Low levels of the Yukawa (Debye–Hückel) potential, bounded by tangent power laws

In the continuum in three dimensions, H = −½∇² + V(r) in atomic units, with V(r) = −e^(−0.05r)/r. A level (n,ℓ) has n radial nodes and angular momentum ℓ. Bound (0,0), (0,1), (1,0), (0,2), (1,1), (2,0), (1,2), (2,1) and (3,0), with errors relative to each level's binding energy.

Bounds are rounded outwards (lower ones down, upper ones up). Errors and gaps come from the printed numbers.

Here V′ = (1/r + 0.05)e^(−0.05r)/r is positive, and V″ = −(2/r² + 0.1/r + 0.0025)e^(−0.05r)/r. If V is a convex function of h(r), each tangent c + a h lies below V and bounds every level from below, by min–max. Concavity gives upper bounds. Any contact radius t is valid. The tables round the best t, and give the tangent's a and c, the level in the potential a h, and the bound that results. Errors are measured from the middle of the node count's intervals, in the last table.

For h = −1/r, rV″ + 2V′ = −0.0025e^(−0.05r) is negative, so V is concave in h. Then a = (1 + 0.05t)e^(−0.05t) and c = 0.05e^(−0.05t). The Coulomb levels give E ≤ c − 0.5a²/N², with N = n + ℓ + 1. This is best where t³V′ = (t + 0.05t²)e^(−0.05t) equals N².
level | N | t | a | c | level of a h | upper | error
(0,0) | 1 | 1 | 0.998791 | 0.047561 | −0.498792 | −0.45123 | 0.13%
(0,1) | 2 | 4.1 | 0.98165 | 0.04073 | −0.12045 | −0.0797 | 1.3%
(1,0) | 2 | 4.1 | 0.98165 | 0.04073 | −0.12045 | −0.0797 | 2.5%
(0,2) | 3 | 9.9 | 0.9113 | 0.03048 | −0.04614 | −0.0156 | 7.8%
(1,1) | 3 | 9.9 | 0.9113 | 0.03048 | −0.04614 | −0.0156 | 16%
(2,0) | 3 | 9.9 | 0.9113 | 0.03048 | −0.04614 | −0.0156 | 19%
No tangent was found that puts (1,2), (2,1) or (3,0) appreciably below the threshold.

From below, V ≥ −1/r gives E ≥ −0.5/N²: −0.500 for (0,0), −0.1250 for (0,1), −0.1250 for (1,0), −0.0556 for (0,2), −0.0556 for (1,1), −0.0556 for (2,0), −0.0313 for (1,2), −0.0313 for (2,1) and −0.0313 for (3,0).

A validated node count gives the true levels. They are shown with the gap between the best bounds above (or the threshold, for want of an upper one), the uncertified mean radius, and the local power 1 + rV″/V′ there:
level | E between | envelope gap | ⟨r⟩ | power
(0,0) | −0.451817 and −0.451816 | 11% | 1.50 | −1.01
(0,1) | −0.08075 and −0.08074 | 56% | 5.13 | −1.05
(1,0) | −0.08178 and −0.08177 | 55% | 6.14 | −1.07
(0,2) | −0.01692 and −0.01691 | 236% | 11.8 | −1.22
(1,1) | −0.018558 and −0.018557 | 216% | 13.9 | −1.28
(2,0) | −0.019353 and −0.019352 | 207% | 14.9 | −1.32
(1,2) | −0.001581 and −0.001580 | 1980% | 31.3 | −1.95
(2,1) | −0.002599 and −0.002598 | 1200% | 32.1 | −1.99
(3,0) | −0.003092 and −0.003091 | 1010% | 32.5 | −2.01

Of the eight steps between these levels in order of energy, the envelopes prove (0,0) < (1,0) and (0,1) < (2,0). Concavity in −1/r itself (Baumgartner–Grosse–Martin) puts (1,0) below (0,1), (1,1) below (0,2), (2,0) below (1,1), (2,1) below (1,2) and (3,0) below (2,1), in fact by 0.0010, 0.0016, 0.00080, 0.0010 and 0.00049.